A two-dimensional donor with Rashba and Dresselhaus couplings, in a Zeeman field

In effective atomic units, H = ½p² + 1.5σ_xp_y − ½σ_yp_x − σ_z − 1/r, with Pauli matrices σ. The Rashba and Dresselhaus constants are 1 and 0.5, with x along [110]. Enclose E, the lowest level with J_z = L_z + σ_z/2 ≡ −1/2 mod 2, in the 2D continuum.

Bounds, including intermediate ones, are rounded outwards (lower ones down, upper ones up), and each ε up to which W ≥ 0 is proved is rounded down. Gaps and percentages come from the printed numbers.

Without the attraction, H₀ has the lowest band ½p² − √((1.5p_y)² + (½p_x)² + 1²). At its minimum the spin makes an angle with the field whose cosine is 4/9, and the energy is E₀ = −1.5²/2 − 1²/4.5 = −97/72.

Absorbing the coupling into a matrix gauge field costs at most (0.25 + 2.25)/2, so the diamagnetic inequality gives E ≥ −2 − 1.25 − 1 = −4.25. Giving 0.285p² to the attraction puts its lowest level in this sector, n = 1/2, at −2/0.57. Then the band of H₀ − 0.285p² starts at −1.5²/0.86 − 0.43·1²/4.5 ≥ −2.712. Together, E ≥ −6.221. From above, the trial function e^(−λr) with n, m, spin = 1/2, 0, ↓ has ⟨H⟩ = 0.5λ² − 2λ + 1, and λ = 2 gives E ≤ −1.

To prove E ≥ ε, show that H − ε has no negative eigenvalue. For a share t of the kinetic energy, write H − ε = [t(p² + λ²)/2 − 1/r] + W. The bracket is diagonal in the Sturmians, which are Coulomb functions with the common exponent λ and ⟨1/r⟩ = 1. Its entries are tλn − 1, with n = radial nodes + |m| + ½, so only the first few are negative. If W ≥ 0, then W ≥ WP(PWP)⁻¹PW for any projector P (Aronszajn), and with P on a few Sturmians that leaves a finite matrix. For one function φ, with w = ⟨s, Wφ⟩ on each Sturmian s, the determinant changes sign, so that one negative eigenvalue is lifted, if ⟨φ, Wφ⟩ + Σw²/(tλn − 1) < 0. Sturmians left out of a table have w = 0.

Take t = 0.44, λ = 2.5 and ε = −3.51. Then the band of H₀ − 0.22p² starts at −1.5²/1.12 − 0.56·1²/4.5 ≥ −2.13338. That is at least ε + tλ²/2 = −2.135, so W ≥ 0. For the single Sturmian φ with n, m, spin = 1/2, 0, ↓,
  Wφ = [0.7/r + 0.385 + 1.5σ_xp_y − ½σ_yp_x − σ_z]φ.
The table has each operator's element between s and φ at λ = 1. By scaling, w is their sum with the weights 0.385/2.5 = 0.154, 1.5, −0.5 and −1/2.5 = −0.4, plus 0.7 for s = φ.
s (n, m, spin) | overlap | σ_xp_y | σ_yp_x | σ_z | w | tλn − 1 | w²/(tλn − 1)
1/2, 0, ↓ | 1/2 | 0 | 0 | −1/2 | 0.9770 | −0.45 | −2.121
3/2, 0, ↓ | −1/2 | 0 | 0 | 1/2 | −0.2770 | 0.65 | 0.1180
3/2, 1, ↑ | 0 | √2/4 | √2/4 | 0 | 0.3536 | 0.65 | 0.1924
3/2, −1, ↑ | 0 | −√2/4 | √2/4 | 0 | −0.7071 | 0.65 | 0.7692
The last column and ⟨φ, Wφ⟩ = 0.9770 add up to −0.064 < 0. That lifts the bracket's only negative entry, so E ≥ −3.51.

A mixture φ = Σ c·s does better, at t = 0.36, λ = 2.5 and ε = −3.05. Then the band of H₀ − 0.18p² starts at −1.5²/1.28 − 0.64·1²/4.5 ≥ −1.90004. That covers ε + tλ²/2 = −1.925. With ⟨X⟩ for ⟨s, Xφ⟩ at λ = 2.5,
  w = ⟨s, Wφ⟩ = 1.6·n·c − 0.075⟨1⟩ + 1.5⟨σ_xp_y⟩ − 0.5⟨σ_yp_x⟩ − ⟨σ_z⟩.
s (n, m, spin) | c | ⟨1⟩ | ⟨σ_xp_y⟩ | ⟨σ_yp_x⟩ | ⟨σ_z⟩ | w | tλn − 1 | w²/(tλn − 1)
1/2, 0, ↓ | 15 | 2.8000 | −2.1213 | 0.70711 | −2.8000 | 11.054 | −0.55 | −222.17
3/2, 0, ↓ | 1 | −2.4000 | 0 | 0 | 2.4000 | 0.18000 | 0.35 | 0.0926
3/2, 1, ↑ | −2 | −1.2000 | 5.3033 | 5.3033 | −1.2000 | 1.7933 | 0.35 | 9.1884
3/2, −1, ↑ | 4 | 2.4000 | −5.3033 | 5.3033 | 2.4000 | −3.5866 | 0.35 | 36.753
5/2, 0, ↓ | 0 | −0.40000 | 2.1213 | −0.70711 | 0.40000 | 3.1655 | 1.25 | 8.0163
5/2, 1, ↑ | 0 | 0.69282 | 0.61237 | 0.61237 | 0.69282 | −0.13241 | 1.25 | 0.0140
5/2, −1, ↑ | 0 | −1.38564 | −0.612372 | 0.612372 | −1.38564 | 0.26482 | 1.25 | 0.0561
5/2, 2, ↓ | 0 | 0 | −1.7321 | 1.7321 | 0 | −3.4642 | 1.25 | 9.6005
5/2, −2, ↓ | 0 | 0 | −3.4641 | −3.4641 | 0 | −3.4641 | 1.25 | 9.6000
Here Σ cw = 148.1 and the last column sums to −148.8. Their total is negative, so E ≥ −3.05.

Now P takes all Sturmians with n ≤ N. The upper bound is Rayleigh–Ritz's in the same shells, with its own λ, and both are checked in interval arithmetic.
N | functions | λ | t | lower | upper | gap/binding | seconds, given λ
1/2 | 1 | 2.7 | 0.4 | −3.47 | −1.0 | 1.6 | 0.008
3/2 | 4 | 2.3 | 0.39 | −3.03 | −2.64 | 0.26 | 0.009
5/2 | 9 | 2.3 | 0.367 | −2.890 | −2.828 | 0.041 | 0.01
9/2 | 25 | 2.3 | 0.36 | −2.87089 | −2.8693 | 0.0010 | 0.01
13/2 | 49 | 2.3 | 0.36 | −2.8704543 | −2.870423 | 2.1e-5 | 0.01
19/2 | 100 | 2.3 | 0.36 | −2.870445780 | −2.870445695 | 5.6e-8 | 0.02
The binding energy obeys 1.523223472 ≤ E₀ − E ≤ 1.523223558, and relative gaps use its lower end. The earlier lower bounds fall short of the best upper one by 91% (diamagnetic inequality), 220% (shared kinetic energy), 42% (one-function projection) and 12% (mixture).

Perturbation theory from −2 adds 1 at first order, and −1.25 (|m| = 1) at second order. Its total, −2.250, is above the best upper bound by 41% of the binding energy.

Keeping only the lowest angular momenta, at N = 13/2 and the same λ, with t searched afresh:
max abs(m) | its weight in ψ at N = 19/2 (uncertified) | lower | upper
0 | 0.5122 | −3.43 | −1.0
1 | 0.4385 | −3.02 | −2.69
2 | 0.0387 | −2.887 | −2.843
3 | 0.0096 | −2.8734 | −2.8670
4 | 7.8e-4 | −2.87071 | −2.86992

At N = 13/2 and λ = 2.3, a small t leaves more Sturmians with tλn < 1, and a large t makes W ≥ 0 fail sooner:
t | 1/(tλ) | W ≥ 0 is proved up to ε = | lower
0.04 | 10.9 | −1.492 | none found
0.09 | 4.83 | −1.677 | −2.87080
0.2 | 2.17 | −2.114 | −2.870502
0.36 | 1.21 | −2.853 | −2.8704543
0.68 | 0.639 | −5.386 | −5.39

The best Ritz function's moments (uncertified), with the first trial's in brackets, are ⟨1/r⟩ ≈ 3.28 (4.00), ⟨r⟩ ≈ 0.623 (0.500), ⟨σ_xp_y⟩ ≈ −1.69 (0), ⟨σ_yp_x⟩ ≈ 0.257 (0) and ⟨σ_z⟩ ≈ −0.103 (−1.00).

Other levels, bounded the same way:
sector | level | lower | upper | level − E ≥ | ≤
J_z ≡ 1/2 mod 2 | 1 | −3.8253 | −3.8251 | −0.9549 | −0.9546

The sector's lowest level of H + gσ_z is concave in g, and its slope is the mean ⟨σ_z⟩. So the chords between lower bounds at ±g and E ≤ −2.870445695 enclose that mean.
g | lower at g | lower at −g | mean ≥ | ≤
0.3 | −2.922897682 | −2.861845460 | −0.18 | −0.02
0.03 | −2.873767814 | −2.867563926 | −0.111 | −0.096
0.003 | −2.870758225 | −2.870137736 | −0.1042 | −0.1026